Adsorption–desorption dynamics of a lattice gas with excluded distances

Each site of an infinite chain is empty (0) or holds a particle (1). There may be no pair of particles at distance 3. A configuration's weight has a factor 2 for each particle, 1/2 for each pair of particles at distance 1 and 1/2 for each pair of particles at distance 2. A particle leaves at rate 1, and an empty site fills at the rate new weight/old weight. Bound the generator's gap Δ in equilibrium.

All bounds are rounded outwards (lower ones down, upper ones up). The percentage width comes from the printed bounds, as does the percentage after “at least”, which is rounded down.

Minus the generator is H = Σhᵢ, where hᵢ flips site i (the dot), and is a projector times the sum g of its two rates:
context | 0 → 1 | 1 → 0 | g
000·000 | 2 | 1 | 3
000·010 000·100 001·000 010·000 | 1 | 1 | 2
000·110 001·100 010·010 011·000 | 1/2 | 1 | 3/2
Elsewhere its value is forced.
The moves connect all fillings of 4 or more sites, so only constants are invariant.

Path coupling gives Δ ≥ κ if a one-site difference between two copies always heals faster, by κ, than it spreads. It spreads to a neighbour at the difference of that neighbour's two flip rates. The worst contexts, one for each net rate:
context | healing rate | spreading rates at offsets −3,−2,−1,1,2,3 | net
000000·000101 | 3 | 2, 1, 1, 0, 1/2, 0 | −3/2
000000·000011 | 3 | 2, 1, 1, 1, 0, 0 | −2
000000·000100 | 3 | 2, 1, 1, 0, 1/2, 1 | −5/2
000000·000001 | 3 | 2, 1, 1, 1, 1, 0 | −3
000000·000000 | 3 | 2, 1, 1, 1, 1, 2 | −5
So it fails.

On 2 free sites (in parentheses) between fixed ones, the nonzero blocks of H are
000(00,01,10,11)000: [[4,−2,−2,0], [−1,2,0,−1], [−1,0,2,−1], [0,−1,−1,2]], characteristic polynomial x(x − 2)(x² − 8x + 14), eigenvalues 0, 2, 4 − √2, 4 + √2
000(00,10)001 (and 1 more with this spectrum): [[2,−2], [−1,1]], eigenvalues 0, 3
000(00,01)010 (and 7 more with this spectrum): [[1,−1], [−1,1]], eigenvalues 0, 2
000(00,01,10,11)100 (and 1 more with this spectrum): [[4,−2,−2,0], [−2,3,0,−1], [−2,0,3,−1], [0,−2,−2,4]]/2, eigenvalues 0, 3/2, 2, 7/2
000(00,01)110 (and 7 more with this spectrum): [[1,−1], [−2,2]]/2, eigenvalues 0, 3/2

On 3 free sites, the slowest blocks of H are
000(000,001,010,011,100,101,110,111)000: [[12,−4,−4,0,−4,0,0,0], [−2,6,0,−2,0,−2,0,0], [−2,0,6,−2,0,0,−2,0], [0,−2,−2,5,0,0,0,−1], [−2,0,0,0,6,−2,−2,0], [0,−2,0,0,−2,5,0,−1], [0,0,−2,0,−2,0,5,−1], [0,0,0,−2,0,−2,−2,6]]/2, characteristic polynomial x(2x² − 11x + 13)²(2x³ − 29x² + 127x − 168), eigenvalues 0, (11 − √17)/4 (×2), 2.53, (11 + √17)/4 (×2), 4.38, …
000(000,001,100,101)010 (and 1 more with this spectrum): [[6,−2,−4,0], [−2,4,0,−2], [−2,0,3,−1], [0,−2,−2,4]]/2, characteristic polynomial x(2x − 5)(x² − 6x + 7), eigenvalues 0, 3 − √2, 5/2, 3 + √2
000(000,001,010,011)100 (and 4 more with this spectrum): [[4,−2,−2,0], [−2,3,0,−1], [−2,0,3,−1], [0,−2,−2,4]]/2, eigenvalues 0, 3/2, 2, 7/2
000(000,001)110 (and 11 more with this spectrum): [[1,−1], [−2,2]]/2, eigenvalues 0, 3/2

The transfer matrix on 000, 001, 010, 011, 100, 101, 110, 111 is [[2,4,0,0,0,0,0,0], [0,0,2,2,0,0,0,0], [0,0,0,0,2,2,0,0], [0,0,0,0,0,0,2,1], [2,0,0,0,0,0,0,0], [0,0,2,0,0,0,0,0], [0,0,0,0,2,0,0,0], [0,0,0,0,0,0,2,0]]/2. From x⁸ − x⁷ − x⁶ + x⁵ − 2x⁴ − 2x³ − x² + 2x + 1 = 0 its top eigenvalue is 1.778, with left vector (1, 1.125, 0.9260, 0.6329, 0.7776, 0.5209, 0.4562, 0.1780) and right (1, 0.3888, 0.4630, 0.2281, 0.5626, 0.2605, 0.3165, 0.1780). Unrounded, these give P(0000) = 0.2038, P(0001) = 0.1585, P(0010) = 0.1062, P(0011) = 0.0523, P(0100) = 0.1062, P(0101) = 0.0492, P(0110) = 0.0408, P(0111) = 0.0115, P(1000) = 0.1585, P(1010) = 0.0492, P(1100) = 0.0523, P(1110) = 0.0115.

Upper bounds. A test function Σₓe^(ikx)uₓ gives Δ ≤ f/S, its Dirichlet form over its variance, per site. Below, [w] is 1 where the string w occurs and 0 elsewhere. For u = [0] at k = π, f sums probability × rate × |change|² over one direction of each move that contributes: (1→0) 0.271 × 1 × 1. S is the Fourier sum of the covariances at all distances, and both come from unrounded values. The best few distinct bounds from each length of string, with k the best multiple of π/2 or π/3 for each u:
u | mean | covariance at distance 0, 1, … | k | S | f | Δ ≤
[0] | 0.729 | 0.198, −0.00990, −0.0130 | π | 0.424 | 0.271 | 0.640
[00] | 0.521 | 0.250, 0.0911, −0.0674 | π/3 | 0.753 | 0.571 | 0.759
[01] | 0.208 | 0.165, −0.0431, 0.00604 | π | 0.458 | 0.376 | 0.821
[000] | 0.362 | 0.231, 0.0725, −0.0166 | π/3 | 0.596 | 0.612 | 1.03
[010] | 0.155 | 0.131, −0.0241, 0.0250 | π | 0.398 | 0.283 | 0.712
[0001] | 0.159 | 0.133, −0.0251, −0.0251, −0.0251 | π/3 | 0.212 | 0.241 | 1.14
Optimizing u on 4, 5, 6, 7, 9 sites (4, 6, 9, 18, 50 parameters, 0.1 s) gives Δ ≤ 0.639, 0.633, 0.633, 0.601, 0.600 at k = π.

Lower bounds. Let εₘ be the least nonzero level of m consecutive terms with the worst fixed boundary. Terms more than 3 apart commute, so their products are ≥ 0, and ‖h‖ ≤ 3. Squaring the block and adding its translates, as Knabe did, then gives Δ ≥ (mεₘ − 3² × 3)/(m − 3), which no length below makes positive. More flexibly, a semidefinite program makes Σᵢⱼhᵢhⱼ/(m − |i − j|) − γΣhᵢ/m + Y⊗1 − 1⊗Y ≥ 0 on the block, where Y acts on the excited states of m − 1 terms, within each class of strings that they connect. Over all translates Y cancels and only distant products are missing, so H² ≥ γH and Δ ≥ γ.
m | largest matrix | εₘ ≥ | that boundary | unknowns in Y | γ | seconds
4 | 12 | 1 | 000…000 | 109 | fails (≈ −0.18) | 0.1
5 | 18 | 0.8867 | 000…000 | 341 | fails (≈ −0.097) | 0.2
6 | 27 | 0.8857 | 000…010 | 974 | fails (≈ −0.0051) | 0.6
7 | 45 | 0.7979 | 011…110 | 2660 | 0.458 | 7
8 | 75 | 0.7436 | 001…100 | 7198 | 0.484 | 73
9 | 125 | 0.7606 | 000…100 | – | not run | 0.2

What mattered at m = 7. Each version of that inequality is limited by a worst block state (uncertified), whose products at distance 0, 1, … add up to about the best γ, in units of its energy. With Y = 0 it has 11.4, 11.5, 13.6, 27.0, 13.6, 11.5, 11.4% of its energy on successive terms (averaged over degenerate states), whereas Y forces equal shares.
version | % of its energy in the leading contexts | products by distance | γ
Y = 0 | 000·000: 33, 000·100: 13, 001·000: 13, 000·010: 11, the rest: 31 (100% in all before rounding) | 2.230, 0.169, −0.423, −2.046, 0.014, 0.028, ≈0 | none
no products beyond distance 3 | 000·000: 24, 000·100: 15, 001·000: 15, 000·010: 13, the rest: 33 | 2.143, 0.030, −0.161, −2.071 | none
full | 000·000: 24, 000·100: 15, 001·000: 15, 000·010: 13, the rest: 33 | 2.141, 0.128, −0.270, −1.638, 0.009, 0.014, 0.074 | 0.458

So 0.484 ≤ Δ ≤ 0.600, a width of 19% of the upper bound. The level ε₉ exceeds Δ by at least 26%.